Error bounds on the π population of C2 in aniline

Aniline, C₆H₇N, is the planar ring C(NH₂)–CH–CH–CH–CH–CH, numbered 1 to 6 in that order, with N7 on C1. The ring atoms lie on a circle in the yz plane, with z pointing from its centre to C1 and numbers increasing from +z towards +y, and outside bonds are radial (120° angles within substituents). Its bonds, and their symmetric copies, are C1–C2 = 1.41, C2–C3 = 1.39, C3–C4 = 1.40, C1–N7 = 1.38, N–H = 1.01 and C–H = 1.09 Å. Ĥ is the Coulomb Hamiltonian of 8 π electrons (42 more are frozen) in 7 orbitals: π₁² π₂² π₃² π₄² of Hartree–Fock (RHF) in cc-pVDZ, and the 3 virtual π combinations closest to the STO-3G space. Its rounded integrals define a finite-basis problem, not the continuum one. Energies are in mEh, with totals counted from E(RHF) = −285.754 Eh. The Fock levels are π₁ −527 (30% on N7), π₂ −437 (40% on N7), π₃ −332 (27% each on C2 and C6), π₄ −277 (29% on C4), π₅ 250 (27% each on C3 and C5), π₆ 265 (36% on C1) and π₇ 479 (19% on C1). Percentages are uncertified weights of orbitals on atoms and, below, of vectors in excitations i → a of the RHF determinant (only the largest are listed).

ψ is the lowest of 260 ¹A₁ states (in C₂v), and A is the π population of C2, the number of electrons in its atomic orbital, averaged over its C₂v images. Operators are projected on these states. Atomic orbitals are the valence STO-3G functions, projected on the active orbitals and Löwdin-orthogonalized. Enclose ⟨A⟩ in ψ from the means E, a and standard deviations σ, Δ of Ĥ, A in trial states φ: the normalized Møller–Plesset wavefunctions through a given order. A sharp floor under the second level may be used. Bounds are rounded outwards. Widths are taken from the printed bounds; other table entries, intermediate steps and diagnostics use unrounded values.

As an exception, ratios quoted in the text come from the printed numbers. Bounds on sin θ and the margin after ± are rounded up, and the worst-case cos θ down.

The one-electron matrix of A has the rounded eigenvalues 0 (×5), 0.5 (×2). Filling the unrounded ones from either end with 4 pairs gives A₋ = 0 ≤ A ≤ A₊ = 2. Shell by shell, RHF gives 2×0.1208 (π₁) + 2×0.0342 (π₂) + 2×0.2660 (π₃) + 2×0.1389 (π₄) ≈ 1.120. The determinant's Δ² = 2×0.249² (π₃ → π₅) + 2×0.148² (π₄ → π₇) + 2×0.138² (π₁ → π₇) + 2×0.0828² (π₄ → π₆) + 2×0.0772² (π₁ → π₆) + 2×0.0733² (π₂ → π₇) + … ≈ 0.496², and its σ² = 225² is 15% π₃ π₄ → π₅ π₆, 13% π₃² → π₅² and 8.8% π₄² → π₆². The second ¹A₁ level (73% π₄ → π₆), rounded down, is β = 281. A verified Cholesky factorization of Ĥ − β plus a rank-one term proves that only ψ lies below it (this step needs the whole matrix, and is not timed below).

Write ψ = φ cos θ + χ sin θ, with χ ⊥ φ. Any admixture of levels above β adds to the spread of φ's energy, so (Temple, Eckart) tan θ ≤ σ/(β − E), which for order 1 is 95.50/(281 + 49.9): at worst, sin θ = 0.278 and cos θ = 0.9605. If B ⪰ 0 has mean b in φ, Cauchy–Schwarz gives ⟨B⟩ ≥ ⟨ψ|B|φ⟩²/b ≥ (b cos θ − Δ sin θ)²/b for a positive bracket (Weinhold). Here a = 1.118 and Δ = 0.4677. For B = A the bracket is 1.118×0.9605 − 0.4677×0.278 = 0.944, so ⟨A⟩ ≥ 0.944²/1.118 ≈ 0.79. For B = 2 − A the bracket is 0.882×0.9605 − 0.4677×0.278 = 0.717, so ⟨A⟩ ≤ 2 − 0.717²/0.882 ≈ 1.42. Without Δ, the bound a ± (A₊ − A₋) sin θ = 1.118 ± 0.555 is 1.8 times as wide.

The same steps for each trial state, with the milliseconds taken to find it, give:
φ | dimension | ms | E | σ | a | Δ | sin θ ≤ | lower | upper
RHF | 1 | <0.1 | 0.0 | 225 | 1.120 | 0.496 | 0.625 | 0.28 | 1.84
order 1 | 51 | <0.1 | −49.9 | 95.5 | 1.118 | 0.468 | 0.278 | 0.79 | 1.42
order 2 | 222 | 0.1 | −59.4 | 52.5 | 1.109 | 0.452 | 0.153 | 0.95 | 1.27
order 3 | 260 | 0.1 | −62.2 | 30.0 | 1.102 | 0.443 | 0.0872 | 1.01 | 1.19
order 4 | 260 | 0.2 | −63.1 | 17.0 | 1.098 | 0.438 | 0.0494 | 1.052 | 1.143
order 6 | 260 | 0.2 | −63.5 | 5.10 | 1.095 | 0.434 | 0.0149 | 1.081 | 1.108
order 8 | 260 | 0.3 | −63.5 | 1.35 | 1.0939 | 0.433 | 0.00391 | 1.0905 | 1.0974

The RHF value, 1.11987, is first excluded by order 6, and order 8 proves that correlation in this space lowers ⟨A⟩ by 0.0224 to 0.0294. The width at order 8 is 27% of 0.0260, the distance from RHF's 1.1199 to the uncertified true 1.0939.

Diagonalization (uncertified) gives E₀ = −63.52 and ⟨A⟩ = 1.09388, and locates the slack. For some of the trial states, the table compares the bound on sin θ that an exact E₀ would allow with the true value, and then shows what the error χ is made of and how much it changes ⟨A⟩:
φ | E − E₀ | Eckart's √((E − E₀)/(β − E₀)) | true sin θ | χ | unsigned cosine of χ and (A − a)φ | linear term, sin 2θ ⟨χ, Aφ⟩ | ⟨A⟩ − a
order 1 | 14 | 0.20 | 0.15 | 83% doubles | 0.17 | −0.023 | −0.024
order 2 | 4.1 | 0.11 | 0.084 | 75% doubles | 0.19 | −0.015 | −0.015
order 3 | 1.3 | 0.062 | 0.047 | 69% doubles | 0.20 | −0.0081 | −0.0081
order 4 | 0.38 | 0.034 | 0.025 | 63% doubles | 0.18 | −0.0041 | −0.0041
order 6 | 0.029 | 0.0093 | 0.0066 | 52% doubles | 0.14 | −0.00082 | −0.00082

At order 2, the bound on sin θ is 1.8 times the truth: it allows for an error only 345 above E₀, while the root-mean-square excitation is 626. For order 2, (A − a)φ is 96% singles and χ mainly doubles, and taking the two as parallel overstates the linear term 5.3-fold.

With order 8's sin θ ≤ 0.00391, the same quantity at some other places (* averaged over equivalent places) is bounded too:
place | range | RHF | a | Δ | lower | upper
C1 | [0, 2] | 0.9019 | 0.9348 | 0.627 | 0.9298 | 0.9397
C3* | [0, 2] | 0.9545 | 0.9752 | 0.434 | 0.9717 | 0.9786
C4 | [0, 2] | 1.0904 | 1.0661 | 0.607 | 1.0613 | 1.0709
N7 | [0, 2] | 1.8591 | 1.8609 | 0.351 | 1.8581 | 1.8637

This proves the order C1 < C3 < C4 < C2 < N7.